Stability against breakup of charges (−1, −3, +3, +1) of masses (5, 5, 1, 1)

Four point charges move in continuous three-dimensional space, with H = Σ pᵢ²/2mᵢ + Σᵢ<ⱼ qᵢqⱼ/rᵢⱼ and ħ = 1. Particles 1 to 4 have charges −1, −3, +3, +1 and masses 5, 5, 1, 1. E is the bottom of the spectrum, at zero total momentum. Labels such as 13 name groups of particles. Is there a bound state, and by how much?

All bounds are rounded outwards (lower ones down, upper ones up). Percentages come from the printed numbers and, except the first trial function's, are rounded down.

By the HVZ theorem the continuum starts at the lowest breakup into two fragments. A trial energy proves binding only against lower bounds on those. A fragment with no attraction counts as 0, and a pair with attraction −g/r and ν = 1/mᵢ + 1/mⱼ has −g²/(2ν). Triples are bounded below by a verified local energy (Barta) or by their pairs. Upper bounds come from Gaussians or from their own breakups. Rounded outwards:
13: g = 3, ν = 1.2, energy −3.75
14: g = 1, ν = 1.2, energy [−0.41667, −0.41666]
23: g = 9, ν = 1.2, energy −33.75
24: g = 3, ν = 1.2, energy −3.75
123: [−33.80832, −33.75000], not shown to be below its pair 23
124: [−3.75616, −3.75000], not shown to be below its pair 24
134: [−3.75480, −3.75000], not shown to be below its pair 13
234: [−33.80832, −33.75000], not shown to be below its pair 23

The breakups are:
fragments | their charges | energy
14 + 23 | 0, 0 | [−34.16667, −34.16666]
234 + 1 | +1, −1 | [−33.80832, −33.75000]
123 + 4 | −1, +1 | [−33.80832, −33.75000]
13 + 24 | +2, −2 | −7.5
134 + 2 | +3, −3 | [−3.75480, −3.75000]
124 + 3 | −3, +3 | [−3.75616, −3.75000]
12 + 34 | −4, +4 | 0
The lowest is 14 + 23.

A first trial function is exp(−Σ aᵢⱼrᵢⱼ²), with a₁₃ = 0.012, a₁₄ = 0.19, a₂₃ = 16, a₂₄ = 0.012 and the rest zero. Its kinetic energy is (3/2)Σaν ≈ (3/2)(0.012 × 1.2 + 0.19 × 1.2 + 16 × 1.2 + 0.012 × 1.2) ≈ 29.2. Each ⟨1/r⟩ is √(8/(πΩ)), where Ω is the pair's resistance in a network of conductances aᵢⱼ: Ω₁₂ = 42.96, Ω₁₃ = 42.96, Ω₁₄ = 5.102, Ω₂₃ = 0.06248, Ω₂₄ = 42.96, Ω₃₄ = 42.96. The potential energy is 3 × 0.2435 − 3 × 0.2435 − 0.7065 − 9 × 6.384 − 3 × 0.2435 + 3 × 0.2435 ≈ −58.2. The total, about −29.0, is 15% short of −34.16667.

Sums of such Gaussians, with every aᵢⱼ locally optimized as a random search adds terms, under a growing cap on their widths, give in ball arithmetic the upper bounds U. Margins are relative, and rounded down.
Gaussians | U | margin below −34.16667 | seconds
1 | −29.000 | −15.2% | 0.09
3 | −33.899 | −0.784% | 0.3
8 | −34.137 | −0.0869% | 0.7
20 | −34.16431 | −0.00691% | 1.7
60 | −34.16584 | −0.00243% | 3.7
200 | −34.16602 | −0.00191% | 13

The best U stays 6.4×10⁻⁴ above the fragments' upper bound, with ⟨r₃₄⟩ = 39 in the last trial state. So no binding is found, though these bounds don't exclude it. A separate splitting of H into triples gives E ≥ −34.36, so the binding energy is at most 0.194.